Casimir bounds for Fe₈ as a sulfide-bridged singly bridged double cubane

Sites 1, 2, 3, 6, 7, 8 are Fe³⁺ (s = 5/2); sites 4, 5 are Fe²⁺ (s = 2). H = Σ J Sᵢ·Sⱼ over 13 bonds (model values, cm⁻¹):
J = 300 on 1–2, 1–3, 2–3, 6–7, 6–8, 7–8
J = 150 on 1–4, 2–4, 3–4, 5–6, 5–7, 5–8
J = 100 on 4–5
Bound E₀, the lowest of its 1,166,400 energies, by splitting H into solvable pieces.

Bounds are rounded outwards (lower ones down, upper ones up). Gaps, the slack and its shares come from the printed numbers.

If H is a sum of pieces, E₀ is at least the sum of their lowest eigenvalues. S(A) sums the spins on the sites A, so S(A)² = Σ s(s+1) + 2Σ Sᵢ·Sⱼ. Two such spins of sizes a and b, coupled to c (written a ⊗ b → c), have S(A)·S(B) = [c(c+1) − a(a+1) − b(b+1)]/2. Images are under the 72 symmetries generated by (2 3), (7 8), (6 7), (1 2) and (1 6)(2 7)(3 8)(4 5).

Minimizing each bond, E₀ ≥ −6×300×(5/2)×(5/2 + 1) − 6×150×2×(5/2 + 1) − 100×2×(2 + 1) = −22650. That would need S₄·S(1,2,3,5) = −3×7 − 6 = −27, below its minimum −21.

A star is a site with some of its neighbours. A linear program shares the couplings among stars:
  150 S₁·S(2,3,4) ≥ −150×(5/2)×(7 + 1) = −3000; likewise S₂·S(1,3,4), S₃·S(1,2,4), S₆·S(5,7,8), S₇·S(5,6,8) and S₈·S(5,6,7)
  100 S₄·S₅ ≥ −100×2×(2 + 1) = −600
Pairs in several pieces get their full J: 2×150 = 300 on 1–2 (and pairs equivalent by symmetry). So E₀ ≥ −6×3000 − 600 = −18600. No weights do better: ⟨Sᵢ·Sⱼ⟩ = −7.5 on 1–2, 1–3, 2–3, 6–7, 6–8, 7–8; −5 on 1–4, 2–4, 3–4, 5–6, 5–7, 5–8; −6 on 4–5 obeys all such inequalities at this energy. But it makes S(1,2,3,4)² = 32.25 + 2×(−3×7.5 − 3×5) = −42.75, below its minimum 0.75.

Adding triangles and tetrahedra:
  75 S(1,2,3,4)² ≥ 75×(1/2)×(3/2) = 56.25; likewise S(5,6,7,8)²
  75 S(1,2,3)² ≥ 75×(1/2)×(3/2) = 56.25; likewise S(6,7,8)²
  100 S₄·S₅ ≥ −100×2×(2 + 1) = −600
Pairs in several pieces get their full J: 2×150 = 300 on 1–2 (and pairs equivalent by symmetry). Subtract the squares' s(s+1) terms, 900×8.75 + 150×6 = 8775. So E₀ ≥ 2×56.25 + 2×56.25 − 600 − 8775 = −9150. Bicliques such as S(1,2)·S(3,4) gain nothing.

S(A)², S(B)² and S(A)·S(B) commute, so mixed pieces are solvable too, bonded or not:
  50 S₄·S(1,2,3,5) + 15 S(1,2,3,5)² is least at 2 ⊗ 5/2 → 1/2: 50×(−7) + 15×8.75 = −218.75 [2 images]
  100 S₄·S(1,2,3) + 100 S(1,2,3)² is least at 2 ⊗ 3/2 → 1/2: 100×(−4.5) + 100×3.75 = −75 [2 images]
  −30 S₄·S(6,7,8) + 35 S(6,7,8)² is least at 2 ⊗ 1/2 → 5/2: −30×1 + 35×0.75 = −3.75 [2 images]
Pairs in several pieces get their full J: 200 + 70 + 30 = 300 on 1–2; 100 + 50 = 150 on 1–4; 30 − 30 = 0 on 1–5; 2×50 = 100 on 4–5 (and pairs equivalent by symmetry). Subtract the squares' s(s+1) terms, 30×6 + 900×8.75 = 8055. So E₀ ≥ −2×218.75 − 2×75 − 2×3.75 − 8055 = −8650.

Any state's mean energy bounds E₀ from above. A collinear state with 2, 3, 5, 6 down frustrates 1–4, 2–3, 5–6, 7–8 and gives −4×1875 − 4×750 − 400 + 2×750 + 2×1875 = −5650. In a coupled state Sᵢ acts as gᵢS(A) (projection theorem), with g = 1 at first. Joining A to B adds the energy K times the product S(A)·S(B), where K = Σ J gᵢgⱼ over the bonds between them:
  S₆ with S₇, 5/2 ⊗ 5/2 → 2: product (6 − 8.75 − 8.75)/2 = −5.75, K = 300, energy −1725; g scales by 1/2 and 1/2.
  S₁ with S₂, 5/2 ⊗ 5/2 → 2: product (6 − 8.75 − 8.75)/2 = −5.75, K = 300, energy −1725; g scales by 1/2 and 1/2.
  S(1,2) with S₃, 2 ⊗ 5/2 → 1/2: product (0.75 − 6 − 8.75)/2 = −7, K = 2×300×(1/2) = 300, energy −2100; g scales by (6 − 7)/0.75 = −4/3 and 7/3.
  S(6,7) with S₈, 2 ⊗ 5/2 → 1/2: product (0.75 − 6 − 8.75)/2 = −7, K = 2×300×(1/2) = 300, energy −2100; g scales by (6 − 7)/0.75 = −4/3 and 7/3.
  S(1,2,3) with S₄, 1/2 ⊗ 2 → 3/2: product (3.75 − 0.75 − 6)/2 = −1.5, K = 2×150×(−2/3) + 150×(7/3) = 150, energy −225; g scales by (0.75 − 1.5)/3.75 = −1/5 and 6/5.
  S(1,2,3,4) with S(6,7,8), 3/2 ⊗ 1/2 → 2: product (6 − 3.75 − 0.75)/2 = 0.75, K = 0, energy 0; g scales by (3.75 + 0.75)/6 = 3/4 and 1/4.
  S(1,2,3,4,6,7,8) with S₅, 2 ⊗ 2 → 0: product (0 − 6 − 6)/2 = −6, K = 100×(9/10) + 2×150×(−1/6) + 150×(7/12) = 127.5, energy −765.
So E₀ ≤ −2×1725 − 2×2100 − 225 − 765 = −8640, with S = 0.

method | certified E₀ | relative gap to −8643.27
13 bonds | ≥ −22650.0 | 162%
+ 46 stars | ≥ −18600.0 | 115%
+ 10 triangles and tetrahedra | ≥ −9150.0 | 5.9%
+ 6 bicliques | ≥ −9150.0 | 5.9%
6 pieces as above | ≥ −8650.0 | 0.078%
SDP, ⟨O†O⟩ ≥ 0 for O linear in the spins (5 moments, <0.1 s) | ≥ −8925.1 | 3.3%
SDP, O quadratic (37 moments, <0.1 s) | ≥ −8670.5 | 0.32%
collinear | ≤ −5650.0 | 35%
coupled | ≤ −8640.0 | 0.038%
matrix-product state (4 multiplets kept, S = 0, 0.8 s) | ≤ −8643.27 | 0

Uncertified ⟨Sᵢ·Sⱼ⟩, averaged over images, in the matrix-product state (coupled state in brackets): −4.25 (−4.25) on 1–2, −0.50 (−0.50) on 1–4, −5.47 (−5.40) on 4–5. The last split's slack, −8643.27 + 8650 = 6.73, divides among its pieces by how far their means in that state (from unrounded correlations) exceed their minima:
piece | mean | minimum | share with images
−30 S₄·S(6,7,8) + 35 S(6,7,8)² | −2.4 | −3.75 | 40%
100 S₄·S(1,2,3) + 100 S(1,2,3)² | −73.89 | −75 | 33%
50 S₄·S(1,2,3,5) + 15 S(1,2,3,5)² | −217.85 | −218.75 | 27%